Weighted cluster bounds for the t–J model on a two-dimensional net with 8-rings and three sites per cell at n = 5/9

Spin-½ electrons move on an infinite two-dimensional lattice with sites A, B and C in each cell, and the operators c are projected so that no site is doubly occupied. Each cell's bonds, with the far end's cell offset in brackets, are of three types:
  α: A–B, C–A(0,1)
  β: B–C
  γ: A–A(1,1)
Coordination numbers are 4 for A, and 2 for B and C.

  H = Σ_bonds [−t T_ij + J(S_i·S_j − (1/4) n_i n_j)],

with T_ij = Σ_σ (c†_iσ c_jσ + h.c.), n_i = n_i↑ + n_i↓ and S_i the spin at i. Here t = 1 and J = 1.5. There are n = 5/9 electrons per site, or 5/3 per cell, and e is the ground-state energy per site. How well do clusters of 2 to 10 sites bound e from below?

Bounds are rounded outwards (lower ones down, upper ones up), and levels are rounded down unless marked “about”. Unless stated otherwise, gaps and percentages come from the printed numbers.

Single bonds. Sharing each site's terms equally among its bonds writes H − μ Σ n_i, with μ = −2, as a sum of two-site operators h.
  α, 2 per cell (1 = A, 2 = B): h = −T_12 + 1.5 S_1·S_2 − 0.375 n_1 n_2 + 0.5 n_1 + n_2. With N = 0 to 2 electrons the lowest levels are 0, 0.75 − 0.25√17 ≥ −0.2808 and 0.
  β, 1 per cell (1 = B, 2 = C): h = −T_12 + 1.5 S_1·S_2 − 0.375 n_1 n_2 + (n_1 + n_2). The levels are 0, 0 and 0.5.
  γ, 1 per cell (1 = A, 2 = A): h = −T_12 + 1.5 S_1·S_2 − 0.375 n_1 n_2 + 0.5(n_1 + n_2). The levels are 0, −0.5 and −0.5.
A cell has ⟨Σ n_i⟩ = 5/3, so e ≥ [2 × (−0.2808) + 0 − 0.5 − 2 × 5/3]/3 ≥ −1.4650.

Upper bounds come from trial states. Uncorrelated sites, filled at random, have energy −25/162. A Fermi sea with one fixed spin direction on each site in a doubled cell (a net spin of 0.11 per site, densities that differ by up to 0.31 on equivalent sites) gives e ≤ −0.7482. Separate strips holding 11/12 of the bonds, in matrix-product states of bond dimension 120, give e ≤ −0.9749. A gap is the distance from a lower bound to −0.9749, relative to the energy −25/162 + 0.9749 ≈ 0.8206 gained over the uncorrelated sites.

Anderson's clusters. Averaging a ground state over the lattice's symmetries keeps its energy and gives equivalent terms equal means. The equivalent sites are B ~ C. So if a cluster operator h has the same total coefficient, for each type of term, as one cell of H − μ Σ n_i, then 3e − (5/3)μ = ⟨h⟩, which is at least the lowest level λ of h over all sectors of particle number and Sᶻ. Each bound has its own best μ, and a cluster's means refer to a mixture of the lowest states of h with the right density. Several clusters (I, II, …) may share h, and then their λ add. In equal sharing, each of them counts once for every symmetric copy that it has per cell. The table gives the lower bound on e when each total is shared equally, and when the shares are optimized. Sites are named by position, so B10 is site B of cell (1,0).
row | sites | shape | bonds | largest sector | equal weights | optimized | gap | seconds
(a) | A00 B00 C00; A00 B00 A11 | path; path | 1α 1β; 1α 1γ | 6 | −1.4304 | −1.3798 | 49% | 0.1
(b) | A00 B00 C00 A11 | path | 1α 1β 1γ | 12 | −1.3686 | −1.2969 | 39% | 0.1
(c) | A00 B00 C00 A11 B11 | path | 2α 1β 1γ | 30 | −1.2747 | −1.2496 | 33% | 0.1
(d) | A00 B00 C00 A01 A11 | path | 2α 1β 1γ | 30 | −1.2759 | −1.2649 | 35% | 0.1
(e) | A00 B00 C00 A11 B11 C11 | path | 2α 2β 1γ | 90 | −1.2775 | −1.2354 | 32% | 0.1
(f) | A00 B10 C10 A11 B11 A22 | tree | 2α 1β 2γ | 90 | −1.1936 | −1.1146 | 17% | 0.2
(g) | A00 B00 C00 A01 A11 B11 C11 | path | 3α 2β 1γ | 210 | −1.2847 | −1.2345 | 32% | 0.6
(h) | A00 B10 C10 A11 B11 C11 A22 | tree | 2α 2β 2γ | 210 | −1.1556 | −1.0897 | 14% | 0.2
(i) | A00 B00 C00 A01 A11 B11 C11 A12 | 8-ring | 4α 2β 2γ | 560 | −1.1749 | −1.1749 | 24% | 0.2
(j) | A00 A10 B10 C10 A11 B11 C11 A22 | tree | 3α 2β 2γ | 560 | −1.1941 | −1.0867 | 14% | 1
(k) | A00 B00 C00 A01 B01 A11 B11 C11 A12 | 8-ring, one dangling site | 5α 2β 2γ | 1680 | −1.1882 | −1.1546 | 22% | 3
(l) | A00 A10 B10 C10 A11 B11 C11 A12 A22 | tree | 4α 2β 2γ | 1680 | −1.1889 | −1.0853 | 13% | 2
(m) | A00 B00 C00 A01 B01 A11 B11 C11 A12 B12 | 8-ring, two dangling sites | 6α 2β 2γ | 4200 | −1.2053 | −1.1388 | 20% | 7
(n) | A00 B00 C00 A01 C10 A11 B11 C11 A12 A22 | 8-ring, two dangling sites | 5α 2β 3γ | 4200 | −1.1883 | −1.1055 | 16% | 26
With equal weights (e), (g), (i), (j), (k), (l), (m) and (n) each lose to some smaller cluster. Optimized, (f) with 6 sites beats every equal-weight row. At equal size, optimized (j) beats (i) and (l) beats (k) despite having fewer bonds.

Number the sites as listed, from 1. Row (a) has bonds α 12, β 23 in I and α 12, γ 13 in II. Its optimized weights, at μ = −1.84, round to
  h on I = −0.01 T_12 − T_23 + 1.5 S_2·S_3 + 1.24 n_1 n_2 − 0.375 n_2 n_3 − 0.74 n_1 − 0.12 n_2 + 0.88 n_3.
  h on II = −1.99 T_12 − T_13 + 3 S_1·S_2 + 1.5 S_1·S_3 − 1.99 n_1 n_2 − 0.375 n_1 n_3 + 1.98 n_1 + 0.6 n_3 + 2.92 n_2.
With 0, 1, 2, … electrons the lowest levels are about 0.00, −0.748, −0.752, −0.24 on I; 0.00, −0.324, −0.322, 0.71 on II. The proved minima give e ≥ [−0.7519 − 0.3237 − 1.84 × 5/3]/3 ≥ −1.3808. A separate certificate, not shown, has less rounded coefficients, and its own minima over all particle numbers give −1.3798.

Row (e) has bonds α 12 45, β 23 56, γ 14. Its optimized weights, at μ = −1.2, round to
  h = −2(T_12 + T_45)/2 − (T_23 + T_56)/2 − T_14 + 3(S_1·S_2 + S_4·S_5)/2 + 1.5(S_2·S_3 + S_5·S_6)/2 + 1.5 S_1·S_4 − 0.75(n_1 n_2 + n_4 n_5)/2 − 0.375(n_2 n_3 + n_5 n_6)/2 − 0.375 n_1 n_4 + 1.2(n_1 + n_4)/2 + 1.84(n_2 + n_5)/2 + 0.56(n_3 + n_6)/2.
The levels are about 0.00, −0.99, −1.63, −1.707, −1.704, −1.30, −0.72. The proved minimum gives e ≥ [−1.7071 − 1.2 × 5/3]/3 = −1.2357. A separate certificate with less rounded coefficients gives −1.2354.

Row (f) has bonds α 34 45, β 23, γ 14 46. Its optimized weights, at μ = −0.95, round to
  h = −1.43 T_34 − 0.57 T_45 − T_23 − (T_14 + T_46)/2 + 2.09 S_3·S_4 + 0.91 S_4·S_5 + 1.5 S_2·S_3 + 1.5(S_1·S_4 + S_4·S_6)/2 − 0.63 n_3 n_4 − 0.12 n_4 n_5 − 0.375 n_2 n_3 − 0.375(n_1 n_4 + n_4 n_6)/2 + 0.09(n_1 + n_6)/2 + 0.86 n_4 + 0.58 n_2 + 1.36 n_3 − 0.04 n_5.
The levels are about 0.00, −1.05, −1.757, −1.761, −1.759, −1.760, −1.18. The proved minimum gives e ≥ [−1.7607 − 0.95 × 5/3]/3 ≥ −1.1147. A separate certificate with less rounded coefficients gives −1.1146.

Row (l) has bonds α 23 45 56 78, β 34 67, γ 15 59. In its certificate, at μ = −0.93, h is the sum over rows of the coefficient times the average of the operators.
operators | equal share | mean at equal shares (uncertified) | optimized coefficient, rounded
T_ij on α bonds, total −2:
  T_23, T_78 | 1/2 | 0.61 | −0.19
  T_45, T_56 | 1/2 | 0.40 | −1.81
S_i·S_j on α bonds, total 3:
  S_2·S_3, S_7·S_8 | 1/2 | −0.24 | −0.03
  S_4·S_5, S_5·S_6 | 1/2 | −0.08 | 3.03
n_i n_j on α bonds, total −0.75:
  n_2 n_3, n_7 n_8 | 1/2 | 0.33 | −0.29
  n_4 n_5, n_5 n_6 | 1/2 | 0.30 | −0.46
n_i on A, total 0.93:
  n_1, n_9 | 2/5 | 0.49 | 0.07
  n_2, n_8 | 2/5 | 0.69 | 0.08
  n_5 | 1/5 | 0.70 | 0.78
n_i on B and C, total 1.86:
  n_3, n_7 | 1/2 | 0.59 | 0.69
  n_4, n_6 | 1/2 | 0.46 | 1.17
The terms that leave no choice add −(T_34 + T_67)/2 − (T_15 + T_59)/2 + 1.5(S_3·S_4 + S_6·S_7)/2 − 0.375(n_3 n_4 + n_6 n_7)/2 + 1.5(S_1·S_5 + S_5·S_9)/2 − 0.375(n_1 n_5 + n_5 n_9)/2.
The levels are about 0.00, −0.95, −1.60, −1.663, −1.706, −1.707, −1.705, −1.705, −1.57, −1.21. The proved minimum gives e ≥ [−1.7067 − 0.93 × 5/3]/3 ≥ −1.0856. A separate certificate with less rounded coefficients gives −1.0853. Equal weights let ⟨n_5⟩ exceed ⟨n_1⟩ by 0.21, and the optimum brings both to about 0.64.

Reweighting (l) gains 0.1036, or 48% of its gap at equal weights. By the unrounded bounds of separate runs, reweighting only n_i gives 21% of that gain, only S_i·S_j gives 11%, only T_ij gives 9% and only n_i n_j gives under 1%. Reweighting all but n_i gives 74%, all but S_i·S_j gives 56%, all but T_ij gives 84% and all but n_i n_j gives over 99%.

The gap 0.1104 of (l) splits among the terms of H by the difference of their uncertified means:
term | coefficient per site | mean in the bound | in the best trial state | part of the gap
T_ij on α bonds | −2/3 | 0.526 | 0.500 | 0.017
T_ij on β bonds | −1/3 | 0.656 | 0.600 | 0.019
T_ij on γ bonds | −1/3 | 0.400 | 0.247 | 0.051
S_i·S_j on α bonds | 1 | −0.139 | −0.135 | 0.004
n_i n_j on α bonds | −0.25 | 0.279 | 0.290 | −0.003
S_i·S_j on β bonds | 0.5 | −0.070 | −0.068 | 0.001
n_i n_j on β bonds | −0.125 | 0.164 | 0.172 | −0.001
S_i·S_j on γ bonds | 0.5 | −0.138 | −0.085 | 0.027
n_i n_j on γ bonds | −0.125 | 0.391 | 0.430 | −0.005

Result: −1.0853 ≤ e ≤ −0.9749, a gap of 13%. The lower bound comes from the separate certificate for row (l). The best mean-field energy found, −0.7482, is too high by 0.2267 to 0.3371.